Sum-rule bounds on the π polarizability of cyclopentadienethione

Cyclopentadienethione, C₅H₄S, is the planar ring C(S)–CH–CH–CH–CH, numbered 1 to 5 in that order, with S6 on C1. The ring atoms lie on a circle in the yz plane, with z pointing from its centre to C1 and numbers increasing from +z towards +y, and outside bonds are radial. Its bonds, and their symmetric copies, are C1–C2 = 1.48, C2–C3 = 1.36, C3–C4 = 1.48, C1–S6 = 1.63 and C–H = 1.09 Å. Ĥ is the Coulomb Hamiltonian of 6 π electrons (44 more are frozen) in 6 orbitals: π₁² π₂² π₃² of Hartree–Fock (RHF) in cc-pVDZ, and the 3 virtual π combinations closest to the STO-3G space. Its rounded integrals define a finite-basis problem, not the continuum one. Energies are in Eh, with totals counted from E(RHF) = −589.152 Eh. The Fock levels are π₁ −0.519 (23% on C1), π₂ −0.373 (51% on S6), π₃ −0.331 (33% each on C2 and C5), π₄ 0.067 (33% on S6), π₅ 0.330 (35% on C1) and π₆ 0.341 (33% each on C3 and C4). Percentages are uncertified weights of orbitals on atoms and, below, of vectors in excitations i → a of the RHF determinant (only the largest are listed).

ψ is the lowest of 95 ¹A₁ states (in C₂v). An excited state n, at ω above it, has strength s = |⟨n|Z|ψ⟩|², where Z sums the electrons' coordinates. Bound α_zz = 2Σs/ω, and likewise α_yy, in atomic units, from the sums m_k = Σsωᵏ, which are expectation values in ψ, and a sharp floor under ω. Bounds are rounded outwards. Widths are taken from the printed bounds; other table entries, intermediate steps and diagnostics use unrounded values.

Z takes ψ into 94 excited ¹A₁ states, as 68% π₂ → π₄ and 19% π₃ → π₆. The lowest (26% π₁ → π₄) has ω ≥ Δ = 0.285. Both ψ and Δ come from an untimed diagonalization, and are then verified. The sums are m₀ = 7.31987, m₁ = 2.79359, m₂ = 1.14812 and m₃ = 0.516027. Putting every ω at Δ gives Unsöld's α_zz ≤ 2m₀/Δ = 14.640/0.285 ≈ 51.4. The mean is a₁ = m₁/m₀ = 0.38165, so by convexity α_zz ≥ 14.640/0.38165 ≈ 38.3. With the variance b₁² = m₂/m₀ − a₁² ≈ 0.01120, the worst case is a 2×2 matrix with elements a₁, b₁ and a* that has one level at Δ. That needs a* = 0.285 + 0.01120/(0.38165 − 0.285) ≈ 0.4009, so α_zz ≤ 14.640/(0.38165 − 0.01120/0.4009) ≈ 41.4. From m₃ the true element is a₂ ≈ 0.5683, and 14.640/(0.38165 − 0.01120/0.5683) ≈ 40.44 is a lower bound again. In general the sums through m_2k fix k Lanczos steps, and α_zz = 2m₀/(a₁ − b₁²/(a₂ − b₂²/…)). As the derivatives of 1/ω alternate in sign, this is too low when cut off after a_k (Gauss), and too high when closed by the a* that puts a pole at Δ (Radau):
k | a_k | b_k | a* | α_zz ≥ | ≤ | width/middle
1 | 0.3816 | 0.1058 | 0.4009 | 38.3 | 41.4 | 7.8%
2 | 0.5683 | 0.2159 | 0.5634 | 40.44 | 40.83 | 0.96%
3 | 0.9167 | 0.3047 | 0.5478 | 40.665 | 40.721 | 0.14%
4 | 1.042 | 0.3849 | 0.5848 | 40.6912 | 40.7010 | 0.024%

The 4 steps take 0.6 ms. At k = 2, Gauss puts the rounded strengths 6.081 at 0.334 and 1.239 at 0.616, and Radau 3.133 at 0.285, 3.939 at 0.432 and 0.248 at 0.796. The uncertified spectrum's main lines are 3.71 at 0.306 (74% π₂ → π₄), 0.823 at 0.357 (34% π₃² → π₄²) and 0.948 at 0.425 (37% π₃ → π₆). Radau's pole at Δ gives 54% of its bound, but the real level only 2.4% of α_zz. The upper side has 34% of the unrounded slack. The oscillator strengths sum to 2m₁ = 5.59, against 6 active electrons.

Y takes ψ into 80 excited ¹B₂ states, as 72% π₃ → π₅ and 13% π₂ → π₆. The lowest (68% π₃ → π₄) has ω ≥ Δ = 0.182. Here m₀ = 1.641, so α_yy ≤ 3.283/0.182 ≈ 18.1, and then:
k | a_k | b_k | a* | α_yy ≥ | ≤ | width/middle
1 | 0.4934 | 0.07512 | 0.2001 | 6.65 | 7.06 | 6.0%
2 | 0.6738 | 0.3445 | 0.4326 | 6.767 | 6.850 | 1.2%
3 | 0.8588 | 0.4627 | 0.6842 | 6.798 | 6.825 | 0.40%
4 | 0.9807 | 0.4026 | 0.7286 | 6.8125 | 6.8198 | 0.11%

By each table's last row, the difference α_zz − α_yy lies in [33.8714, 33.8885], and its sign is settled at k = 1. At a frequency ν < 0.285, 2/ω becomes 1/(ω − ν) + 1/(ω + ν). At k = 4, the ν² coefficient of α_zz lies in [355.2, 357.0], and α_zz(ν) in:
ν | k = 1 | k = 2 | k = 4
0.086 | [40.4, 44.7] | [43.11, 43.79] | [43.519, 43.548]
0.17 | [47.8, 58.7] | [53.5, 56.4] | [54.96, 55.22]
0.26 | [71.5, 185.4] | [97.4, 160.4] | [114, 133]